O(3) quantum rotors on the plaquette square lattice

Each site of the infinite plaquette square lattice (disjoint 2×2 plaquettes, joined by link bonds) has a unit vector n with 3 components, whose squared angular momentum L² has levels l(l + 1). A site has 2 plaquette bonds and 2 link bonds.
H = ½ Σ L_i² − (3/2) Σ_plaquette n_i·n_j − (3/8) Σ_link n_i·n_j.
Bound the ground-state energy per site, e.

Bounds are rounded outwards (lower ones down, upper ones up). Gaps come from the printed bounds.

Write the coupling as −(15/8)n·γn, where the matrix γ has 0.4 on plaquette bonds and 0.1 on link bonds. Then −1 ≤ γ ≤ 1, and dropping L² gives e ≥ −15/8. Next give each bond the share |γ_ij| of its ends' kinetic energy. Its ground state is rotation invariant, and there it is |γ_ij| times the pendulum L² − (15/4) cos θ, with cos θ = n_i·n_j, which is tridiagonal on the zonal harmonics C_l, since cos θ C_l = ((l + 1)C_(l+1) + l C_(l−1))/(2l + 1). Its off-diagonal entries are negative, so putting any positive numbers in place of the C_l bounds it by the least ratio of a row's value to its C_l. Successive ratios C_l/C_(l−1) = 0.413, 0.208, 0.141, 1, 1, … give at least −1.55. The shares add up to ½ per site, so e ≥ −0.775.

Completing a square gives L_i² ≥ div F_i − F_i² for any tangent field F_i. For a matrix B = b(γ), let F_i be the part of (Bn)_i tangent to the sphere, and s = n_i·(Bn)_i. Then L_i² ≥ 2(B_ii − s) + s² − (Bn)_i², and s² − 2s ≥ −1. What is left of H is a quadratic form in unit vectors, which its extreme eigenvalue bounds, so
e ≥ tr b − 1/2 − ½ max(b² + (15/4)γ),
with the trace taken per site and the maximum over −1 ≤ γ ≤ 1. Closed walks, with steps u = 0.4 and v = 0.1, give tr γ² = 2u² + 2v² = 0.34, tr γ⁴ = 8u⁴ + 20u²v² + 8v⁴ = 0.2376 and tr γ⁶ = 32u⁶ + 168u⁴v² + 168u²v⁴ + 32v⁶ = 0.1768, while tr γ = tr γ³ = tr γ⁵ = 0.
b = 1.72 − 1.09γ has tr b = 1.72 and b² + (15/4)γ = 2.9584 + 0.0004γ + 1.1881γ² ≤ 4.147, so e ≥ −0.854.
b = 1.95 − 1.11γ − 0.44γ² has tr b = 1.8004 and b² + (15/4)γ = 3.8025 − 0.579γ − 0.4839γ² + 0.9768γ³ + 0.1936γ⁴ ≤ 3.91, so e ≥ −0.655.
b = 1.957 − 0.959γ − 0.439γ² − 0.276γ³ has tr b = 1.80774 and b² + (15/4)γ = 3.829849 − 0.003526γ − 0.798565γ² − 0.238262γ³ + 0.722089γ⁴ + 0.242328γ⁵ + 0.076176γ⁶ ≤ 3.8301, so e ≥ −0.608.
The spherical model's b = √(3.75 − (15/4)γ) has tr b ≥ 1.8183 by Gauss quadrature, so e ≥ −0.557, which is the spin-wave energy less 1/2.

From above, independent rotors with |ψ|² = exp(κ cos θ) have ⟨cos θ⟩ = m(κ) = coth κ − 1/κ and energy ¼κm − (15/8)m². At κ = 3.1, m = 0.6815 and e ≤ −0.342. If |ψ|² is the distribution of the directions of correlated Gaussian vectors, the bound is only −0.298.

The table collects the lower bounds, by the degree of b. Gaps to −0.342 are relative to the best trial state's |e|, 0.342.
method | e ≥ | gap | seconds
single bonds | −0.775 | 127% | –
degree 1 | −0.854 | 150% | 0.005
degree 2 | −0.655 | 92% | 0.009
degree 3 | −0.608 | 78% | 0.01
degree 5 | −0.583 | 70% | 0.03
degree 8 | −0.563 | 65% | 0.06
square root | −0.557 | 63% | 0.07
So −0.557 ≤ e ≤ −0.342. Second-order perturbation theory gives −(9/4 + 9/64)/6 ≈ −0.398, which isn't excluded. Spin waves give −15/8 + 1.818 ≈ −0.06, above a trial state.

With N components, the coupling scaled as N(N − 1), and the better lower bound's gap relative to the size of the upper bound:
N | factor | e ≥ (bonds) | e ≥ (square root) | e ≤ | state | gap
2 | 1/3 | −0.270 | −0.226 | −0.131 | product | 73%
5 | 10/3 | −2.50 | −1.62 | −1.11 | Gaussian | 46%
9 | 12 | −8.76 | −5.31 | −4.35 | Gaussian | 22%
16 | 40 | −28.83 | −16.88 | −15.11 | Gaussian | 12%
32 | 496/3 | −118.21 | −67.74 | −64.08 | Gaussian | 5.7%